Sobolev-type inequalities for a quadratic-plus-quartic potential in three dimensions

(a) A particle in three dimensions has H = −∇² + V with V = r⁴/4 + r² (ħ²/2m = 1). E₀ is its lowest energy with angular momentum ℓ = 3. Bound E₀ from below by integrals over the classically allowed region.
(b) As in (a), with V = r⁴/4 + 2r².
(c) As in (a), with V = r⁴/4 + 4r².

Bounds are rounded outwards (lower ones down, upper ones up), and integrals are rounded up. Gaps and percentages come from the rounded numbers as printed.

(a) Writing ψ = r³Yf(r), with Y a spherical harmonic, makes f a radial function in 9 dimensions, with ∇²f = f″ + 8f′/r and weight r⁸.

On the line, a well −v binds with energy at most κ², where κ^(2p − 1) = Cₚ∫vᵖ, C₁ = 1/2, C₂ = 3/16 and C₃ = 5/36 (Keller's sharp form of Sobolev's inequality). In the variable ln r, H ≥ μ says that the well r²(μ − V) binds with κ ≤ 7/2. V increases, so for μ = V(R) it is enough that Cₚ∫r^(2p − 1)(μ − V)ᵖ dr over (0, R) is at most (7/2)^(2p − 1).

With r = Rs, μ − V = a(1 − s⁴) + b(1 − s²), where a = R⁴/4 and b = R². Let Iₚ = ∫r^(2p − 1)(μ − V)ᵖ over (0, R).

I₁ = R²(a/3 + b/4) = R⁶/12 + R⁴/4. At R = 1.85, with each term rounded up, that is at most 3.341 + 2.929 = 6.27, within the allowed 7, so E₀ ≥ (1/4)·1.85⁴ + 1.85² > 6.350.

I₂ = R⁴(a²/12 + 7ab/60 + b²/24) = R¹²/192 + 7R¹⁰/240 + R⁸/24. At R = 2.26, with each term rounded up, that is at most 92.5 + 101.4 + 28.4 = 222.3, within the allowed 686/3, so E₀ ≥ (1/4)·2.26⁴ + 2.26² > 11.629.

I₃ = R⁶(8a³/315 + 29a²b/560 + ab²/28 + b³/120) = R¹⁸/2520 + 29R¹⁶/8960 + R¹⁴/112 + R¹²/120. At R = 2.27, with each term rounded up, that is at most 1017 + 1609 + 862 + 157 = 3645, within the allowed 151263/40, so E₀ ≥ (1/4)·2.27⁴ + 2.27² > 11.790.

Upper bound. The mean energy of any trial state is at least E₀. The state f = e^(−ar²/2) has ⟨rⁿ⁺²⟩/⟨rⁿ⟩ = (n + 9)/(2a), and kinetic energy 9a/2. So ⟨H⟩ = 9a/2 + 99/(16a²) + 9/(2a), which has a minimum near a = 1.64, and a = 5/3 gives E₀ ≤ 15/2 + 891/400 + 27/10 = 4971/400 < 12.428.

A more flexible state does better. Take f = (1 + r²/3)φ with φ = e^(−r²), so that f′/φ = −2r³/3 − 4r/3. Averaging over the normalized φ², ⟨rⁿ⁺²⟩/⟨rⁿ⟩ = (n + 9)/4, so ⟨r²⟩ = 9/4, ⟨r⁴⟩ = 99/16, ⟨r⁶⟩ = 1287/64 and ⟨r⁸⟩ = 19305/256. Then
  norm = ⟨r⁴/9 + 2r²/3 + 1⟩ = 11/16 + 3/2 + 1 = 51/16
  kinetic = ⟨4r⁶/9 + 16r⁴/9 + 16r²/9⟩ = 143/16 + 11 + 4 = 383/16
  potential = ⟨r⁸/36 + 5r⁶/18 + 11r⁴/12 + r²⟩ = 2145/1024 + 715/128 + 363/64 + 9/4 = 15977/1024
and E₀ ≤ (383/16 + 15977/1024)/(51/16) = 40489/3264 < 12.405.

So 11.790 ≤ E₀ ≤ 12.405, a gap of 5.0% of the height above the bottom of the well. Numerically (uncertified) E₀ ≈ 12.3969. On the same scale the lower bounds 6.350, 11.629 and 11.790 miss it by 49%, 6.2% and 4.9%, and the upper bounds 12.428 and 12.405 by 0.25% and 0.065%.

(b) With r = Rs, μ − V = a(1 − s⁴) + b(1 − s²), where a = R⁴/4 and b = 2R².

I₁ = R²(a/3 + b/4) = R⁶/12 + R⁴/2. At R = 1.7, with each term rounded up, that is at most 2.012 + 4.177 = 6.189, within the allowed 7, so E₀ ≥ (1/4)·1.7⁴ + 2·1.7² > 7.86.

I₂ = R⁴(a²/12 + 7ab/60 + b²/24) = R¹²/192 + 7R¹⁰/120 + R⁸/6. At R = 2.13, with each term rounded up, that is at most 45.5 + 112.2 + 70.7 = 228.4, within the allowed 686/3, so E₀ ≥ (1/4)·2.13⁴ + 2·2.13² > 14.21.

I₃ = R⁶(8a³/315 + 29a²b/560 + ab²/28 + b³/120) = R¹⁸/2520 + 29R¹⁶/4480 + R¹⁴/28 + R¹²/15. At R = 2.14, with each term rounded up, that is at most 352 + 1253 + 1509 + 615 = 3729, within the allowed 151263/40, so E₀ ≥ (1/4)·2.14⁴ + 2·2.14² > 14.40.

Upper bound. The state f = e^(−ar²/2) has ⟨rⁿ⁺²⟩/⟨rⁿ⟩ = (n + 9)/(2a), and kinetic energy 9a/2. So ⟨H⟩ = 9a/2 + 99/(16a²) + 9/a, which has a minimum near a = 1.86, and a = 11/6 gives E₀ ≤ 33/4 + 81/44 + 54/11 = 15.

So 14.40 ≤ E₀ ≤ 15.00, a gap of 4.0% of the height above the bottom of the well. Numerically (uncertified) E₀ ≈ 14.982. On the same scale the lower bounds 7.86, 14.21 and 14.40 miss it by 48%, 5.2% and 3.9%, and the upper by 0.12%.

(c) With r = Rs, μ − V = a(1 − s⁴) + b(1 − s²), where a = R⁴/4 and b = 4R².

I₁ = R²(a/3 + b/4) = R⁶/12 + R⁴. At R = 1.5, with each term rounded up, that is at most 0.95 + 5.063 = 6.013, within the allowed 7, so E₀ ≥ (1/4)·1.5⁴ + 4·1.5² = 657/64 > 10.265.

I₂ = R⁴(a²/12 + 7ab/60 + b²/24) = R¹²/192 + 7R¹⁰/60 + 2R⁸/3. At R = 1.93, with each term rounded up, that is at most 14 + 83.7 + 128.4 = 226.1, within the allowed 686/3, so E₀ ≥ (1/4)·1.93⁴ + 4·1.93² > 18.368.

I₃ = R⁶(8a³/315 + 29a²b/560 + ab²/28 + b³/120) = R¹⁸/2520 + 29R¹⁶/2240 + R¹⁴/7 + 8R¹²/15. At R = 1.94, with each term rounded up, that is at most 61 + 522 + 1529 + 1516 = 3628, within the allowed 151263/40, so E₀ ≥ (1/4)·1.94⁴ + 4·1.94² > 18.595.

Upper bound. The state f = e^(−ar²/2) has ⟨rⁿ⁺²⟩/⟨rⁿ⟩ = (n + 9)/(2a), and kinetic energy 9a/2. So ⟨H⟩ = 9a/2 + 99/(16a²) + 18/a, which has a minimum near a = 2.28, and a = 7/3 gives E₀ ≤ 21/2 + 891/784 + 54/7 = 15171/784 < 19.351.

So 18.595 ≤ E₀ ≤ 19.351, a gap of 3.9% of the height above the bottom of the well. Numerically (uncertified) E₀ ≈ 19.3392. On the same scale the lower bounds 10.265, 18.368 and 18.595 miss it by 47%, 5.0% and 3.8%, and the upper by 0.061%.